Free energy of the lattice gas with at most two particles to a bond on the square lattice with second neighbours

The infinite square lattice with second neighbours has a site at each integer (x,y). Sites that differ by (1,0) or (0,1) share a bond of type 1, and those that differ by (1,−1) or (1,1) share a bond of type 2. Each site holds n = 0 to 2 particles, and cᵢⱼ is 1 if nᵢ + nⱼ > 2 and otherwise 0. The Boltzmann weight has a factor (1 − cᵢⱼ) for each bond of type 1, (4/3)^cᵢⱼ for each bond of type 2 and (1/3)^nᵢ for each site. Bound κ = lim Z^(1/N), where Z sums these weights on a rectangle of N sites with free boundaries. The free energy per site is −kT ln κ.

Bounds are rounded outwards (lower ones down, upper ones up), and the gaps between them come from the printed numbers.

Let λₙ and μₙ be the growth factors of Z per row on an open strip and on a cylinder, with rows of n sites. Building Z column by column instead uses a matrix S that is symmetric, because the weights are mirror symmetric. Rayleigh's principle for S, with half of a strip as trial vector, gives κ^(n−m) ≥ λₙ/λₘ for odd m < n, and tr Sⁿ gives κⁿ ≤ μₙ for even n (Calkin–Wilf).

Each growth factor is the top eigenvalue of a transfer matrix T. Rows equivalent under spatial symmetry form one class. Entry (i, j) sums the weights of all rows of class j that can follow one of class i. Rows that are forbidden, or that nothing can follow, are left out.

Strip of 1, on 0, 1, 2: 9T = [9 3 1; 9 3 0; 9 0 0] has the characteristic factor x³ − 12x² − 9x + 27, so λ₁ ≈ 1.3940.
Strip of 2, on 00, 01, 02, 11: 27T = [27 18 6 3; 27 18 4 3; 27 12 4 0; 27 18 0 3] has the characteristic factor x³ − 52x² − 18x + 954, so λ₂ ≈ 1.9257.
Cylinder of 2, joined both ways round, on 00, 01, 02, 11: 81T = [81 54 18 9; 81 54 16 9; 81 48 16 0; 81 54 0 9] has the characteristic factor x³ − 160x² + 78x + 21006, so μ₂ ≈ 1.9589.
Strip of 3, on 000, 001, 002, 010, 011, 020, 101, 102, 111, 202: 729T = [729 486 162 243 162 81 81 54 27 9; 729 486 81 243 162 108 81 27 27 0; 729 243 81 324 108 108 0 0 0 0; 729 486 216 243 162 0 81 72 27 16; 729 486 108 243 162 0 81 36 27 0; 729 648 216 0 0 0 144 96 0 16; 729 486 0 243 162 144 81 0 27 0; 729 243 0 324 108 144 0 0 0 0; 729 486 0 243 162 0 81 0 27 0; 729 0 0 432 0 144 0 0 0 0] maps (54, 52, 43, 54, 50, 49, 51, 42, 47, 36) to (104787, 101169, 83673, 104148, 97416, 94302, 98316, 81954, 91260, 69750), so 94302/49 ≤ 729λ₃ ≤ 81954/42. Numerically, λ₃ ≈ 2.6615.
Cylinder of 3, on 000, 001, 002, 011, 111: 81T = [81 81 27 27 3; 81 81 24 27 3; 81 72 24 16 0; 81 81 16 27 3; 81 81 0 27 3] has the characteristic factor x³ − 216x² + 437x + 29685, so μ₃ ≈ 2.6333.
Cylinder of 4, on 0000, 0001, 0002, 0011, 0101, 0102, 0111, 0202, 1111: 6561T = [6561 8748 2916 2916 1458 972 972 162 81; 6561 8748 2673 2916 1458 891 972 144 81; 6561 8019 2673 1944 1296 864 432 144 0; 6561 8748 1944 2916 1458 648 972 0 81; 6561 8748 2592 2916 1458 864 972 256 81; 6561 8019 2592 1944 1296 1152 432 256 0; 6561 8748 1296 2916 1458 432 972 0 81; 6561 7776 2592 0 2304 1536 0 256 0; 6561 8748 0 2916 1458 0 972 0 81] maps (59, 58, 52, 56, 58, 53, 54, 50, 50) to (1410129, 1392300, 1251549, 1334313, 1392257, 1268201, 1289169, 1200731, 1198881), so 1334313/56 ≤ 6561μ₄ ≤ 1251549/52. Numerically, μ₄ ≈ 3.6510.

Each eigenvalue lies between a Rayleigh quotient and the largest ratio (Tv)ᵢ/vᵢ of a positive vector (Collatz–Wielandt), and what follows uses those enclosures unrounded, or the exact values. The table takes the best m, and gives the least gap so far in ln κ over the estimated entropy, Δ ≈ 0.626 per site.
n | m | κ ≥ | κ ≤ | gap/Δ | time
2 | 1 | 1.3814 | 1.3997 | 2.1% | <0.01 s
3 | 1 | 1.3817 | – | 2.1% | <0.01 s
4 | 3 | 1.38207 | 1.38231 | 0.028% | <0.01 s
5 | 3 | 1.38207 | – | 0.028% | <0.01 s
6 | 5 | 1.3820730 | 1.3820786 | 0.00065% | <0.01 s
7 | 5 | 1.3820730 | – | 0.00065% | <0.01 s
8 | 7 | 1.38207305 | 1.38207323 | 2.1×10⁻⁵% | 0.05 s
9 | 7 | 1.38207305 | – | 2.1×10⁻⁵% | 0.04 s
10 | 9 | 1.3820730586 | 1.3820730645 | 6.8×10⁻⁷% | 0.9 s

Parity matters here: λ₃/λ₂ = 1.382096 exceeds κ and μ₃^(1/3) = 1.3809 is below κ. The trial vector may also weight the states 0, 1, 2 along each side of the strip: (50, 49, 45) lifts √(λ₃/λ₁) from 1.381759 to 1.382046, and (30, 29, 27) lifts √(λ₅/λ₃) from 1.382072272 to 1.382073031.

Altogether 0.3235845883 ≤ ln κ ≤ 0.3235845927. With all weights raised to the powers 1 ∓ 0.0002, μ₁₀ gives κ ≤ 1.3821567004 and κ ≤ 1.3819894449. As ln κ is convex in that power, chords to κ ≥ 1.3820730586 bound its slope, the mean log weight per site: −0.302587 ≤ ⟨ln w⟩ ≤ −0.302502. So the entropy has 0.626086 ≤ ln κ − ⟨ln w⟩ ≤ 0.626172.